Casimir bounds for Cu₁₂ as a ring of 12 with third-neighbour bonds

All 12 sites are Cu²⁺ (s = 1/2). H = Σ J Sᵢ·Sⱼ over 24 bonds (model values, cm⁻¹):
J = 40 on 1–4, 1–10, 2–5, 2–11, 4–7, 5–8, 7–10, 8–11
J = 30 on 3–6, 3–12, 6–9, 9–12
J = −20 on 1–2, 1–12, 2–3, 3–4, 4–5, 5–6, 6–7, 7–8, 8–9, 9–10, 10–11, 11–12
Bound E₀, the lowest of its 4096 energies, by splitting H into solvable pieces.

Bounds are rounded outwards (lower ones down, upper ones up). Gaps, the slack and its shares come from the printed numbers.

If H is a sum of pieces, E₀ is at least the sum of their lowest eigenvalues. S(A) sums the spins on the sites A, so S(A)² = Σ s(s+1) + 2Σ Sᵢ·Sⱼ. Two such spins of sizes a and b, coupled to c (written a ⊗ b → c), have S(A)·S(B) = [c(c+1) − a(a+1) − b(b+1)]/2. Images are under the 8 symmetries generated by (1 2)(3 12)(4 11)(5 10)(6 9)(7 8) and (1 4 7 10)(2 5 8 11)(3 6 9 12).

Minimizing each bond, E₀ ≥ −12×20×(1/2)×(1/2) − 8×40×(1/2)×(1/2 + 1) − 4×30×(1/2)×(1/2 + 1) = −390. That would need S₁·S(4,10) = −2×0.75 = −1.5, below its minimum −1.

A star is a site with some of its neighbours. A linear program shares the couplings among stars:
  20 S₁·S(4,10) ≥ −20×(1/2)×(1 + 1) = −20 [8 images]
  15 S₃·S(6,12) ≥ −15×(1/2)×(1 + 1) = −15; likewise S₆·S(3,9), S₉·S(6,12) and S₁₂·S(3,9)
  −20 S₁·S₂ ≥ −20×(1/2)×(1/2) = −5; likewise S₄·S₅, S₇·S₈ and S₁₀·S₁₁
  −20 S₁·S₁₂ ≥ −20×(1/2)×(1/2) = −5; likewise S₂·S₃, S₃·S₄, S₅·S₆, S₆·S₇, S₈·S₉, S₉·S₁₀ and S₁₁·S₁₂
Pairs in several pieces get their full J: 2×20 = 40 on 1–4; 2×15 = 30 on 3–6 (and pairs equivalent by symmetry). So E₀ ≥ −8×20 − 4×15 − 4×5 − 8×5 = −280. Bicliques such as S(1,3)·S(2,4,12) gain nothing.

S(A)², S(B)² and S(A)·S(B) commute, so mixed pieces are solvable too, bonded or not:
  −2.5 S(1,3)·S(2,5,8,11) + 1.25 S(2,5,8,11)² is least at 1 ⊗ 1 → 2: −2.5×1 + 1.25×2 = 0 [8 images]
  −2.5 S(3,9)·S(1,4,7,10) − 7 S(3,9)² + 4.375 S(1,4,7,10)² is least at 1 ⊗ 0 → 1: −2.5×0 − 7×2 + 4.375×0 = −14 [4 images]
  2 S₁·S(4,5,8,10) + 0.25 S(4,5,8,10)² is least at 1/2 ⊗ 2 → 3/2: 2×(−1.5) + 0.25×6 = −1.5 [8 images]
  4 S₁·S(4,6,9,10) + 0.5 S(4,6,9,10)² is least at 1/2 ⊗ 2 → 3/2: 4×(−1.5) + 0.5×6 = −3 [8 images]
  −8 S₁·S(2,12) + 2 S(2,12)² is least at 1/2 ⊗ 1 → 3/2: −8×0.5 + 2×2 = 0 [8 images]
  −8 S₃·S(2,4) + 2 S(2,4)² is least at 1/2 ⊗ 1 → 3/2: −8×0.5 + 2×2 = 0 [4 images]
  7 S(3,6,9)² ≥ 7×(1/2)×(3/2) = 5.25; likewise S(3,6,12)², S(3,9,12)² and S(6,9,12)²
  −30.5 S₁·S₇ ≥ −30.5×(1/2)×(1/2) = −7.625; likewise S₂·S₈, S₄·S₁₀ and S₅·S₁₁
Pairs in several pieces get their full J: 2×0.5 − 2×2.5 − 2×8 = −20 on 1–2; 4 + 1 − 2×2.5 = 0 on 1–3, 1–6, 1–9; 2×8.75 + 2×4 + 4×2.5 + 2×2 + 0.5 = 40 on 1–4; 2×2 + 2×0.5 − 2×2.5 = 0 on 1–5, 1–8; 2×8.75 + 4×2.5 + 2×1 + 2×0.5 − 30.5 = 0 on 1–7; 4 + 2×0.5 − 2×2.5 = 0 on 1–11; 1 − 2×2.5 − 2×8 = −20 on 1–12; 2×14 + 2×1 = 30 on 3–6; 2×14 − 2×14 = 0 on 3–9 (and pairs equivalent by symmetry). Subtract the squares' s(s+1) terms, 210×0.75 = 157.5. So E₀ ≥ −4×14 − 8×1.5 − 8×3 + 4×5.25 − 4×7.625 − 157.5 = −259.

Any state's mean energy bounds E₀ from above. A collinear state with 2, 3, 4, 8, 9, 10 down frustrates 1–2, 4–5, 7–8, 10–11 and gives −8×10 − 4×7.5 − 8×5 + 4×5 = −130. In a coupled state Sᵢ acts as gᵢS(A) (projection theorem), with g = 1 at first. Joining A to B adds the energy K times the product S(A)·S(B), where K = Σ J gᵢgⱼ over the bonds between them:
  Align S(1,7) to 1: g = 1/2.
  Align S(2,8) to 1: g = 1/2.
  Align S(3,9) to 1: g = 1/2.
  Align S(4,10) to 1: g = 1/2.
  Align S(5,11) to 1: g = 1/2.
  Align S(6,12) to 1: g = 1/2.
  S(2,8) with S(5,11), 1 ⊗ 1 → 0: product (0 − 2 − 2)/2 = −2, K = 4×40×(1/2)×(1/2) = 40, energy −80.
  S(3,9) with S(6,12), 1 ⊗ 1 → 0: product (0 − 2 − 2)/2 = −2, K = 4×30×(1/2)×(1/2) = 30, energy −60.
  S(1,7) with S(4,10), 1 ⊗ 1 → 0: product (0 − 2 − 2)/2 = −2, K = 4×40×(1/2)×(1/2) = 40, energy −80.
So E₀ ≤ −2×80 − 60 = −220, with S = 0.

method | certified E₀ | relative gap to −234.09
24 bonds | ≥ −390.00 | 67%
+ 132 stars | ≥ −280.00 | 20%
+ 39 bicliques | ≥ −280.00 | 20%
48 pieces as above | ≥ −259.00 | 11%
best mixed pieces found on pairs, ≤ 6 connected sites, stars or bicliques (<0.1 s) | ≥ −258.19 | 10%
SDP, ⟨O†O⟩ ≥ 0 for O linear in the spins (12 moments, <0.1 s) | ≥ −420.01 | 79%
SDP, O quadratic (224 moments, 0.3 s) | ≥ −234.89 | 0.34%
collinear | ≤ −130.00 | 44%
coupled | ≤ −220.00 | 6.0%
diagonalization (blocks ≤ 297, <0.1 s) | −234.10 to −234.09 | 0

Uncertified ⟨Sᵢ·Sⱼ⟩, averaged over images, in the ground state (coupled state in brackets): 0.084 (0.000) on 1–2, −0.482 (−0.500) on 1–4, 0.097 (0.000) on 1–12, −0.480 (−0.500) on 3–6. The last split's slack, −234.09 + 259 = 24.91, divides among its pieces by how far their means in that state (from unrounded correlations) exceed their minima:
piece | mean | minimum | share with images
−8 S₁·S(2,12) + 2 S(2,12)² | 1.15 | 0 | 37%
−8 S₃·S(2,4) + 2 S(2,4)² | 1.1 | 0 | 18%
−2.5 S(3,9)·S(1,4,7,10) − 7 S(3,9)² + 4.375 S(1,4,7,10)² | −13.28 | −14 | 12%
4 S₁·S(4,6,9,10) + 0.5 S(4,6,9,10)² | −2.67 | −3 | 11%
7 S(3,6,9)² | 5.79 | 5.25 | 9%
−2.5 S(1,3)·S(2,5,8,11) + 1.25 S(2,5,8,11)² | 0.26 | 0 | 8%
2 S₁·S(4,5,8,10) + 0.25 S(4,5,8,10)² | −1.33 | −1.5 | 5%
−30.5 S₁·S₇ | −7.58 | −7.625 | 1%
Rounding makes the shares total 101%.

Diagonalization finds S = 0 for the ground state. It puts other total spins, led by 1, above −207.28, so at least 26.81 cm⁻¹ higher.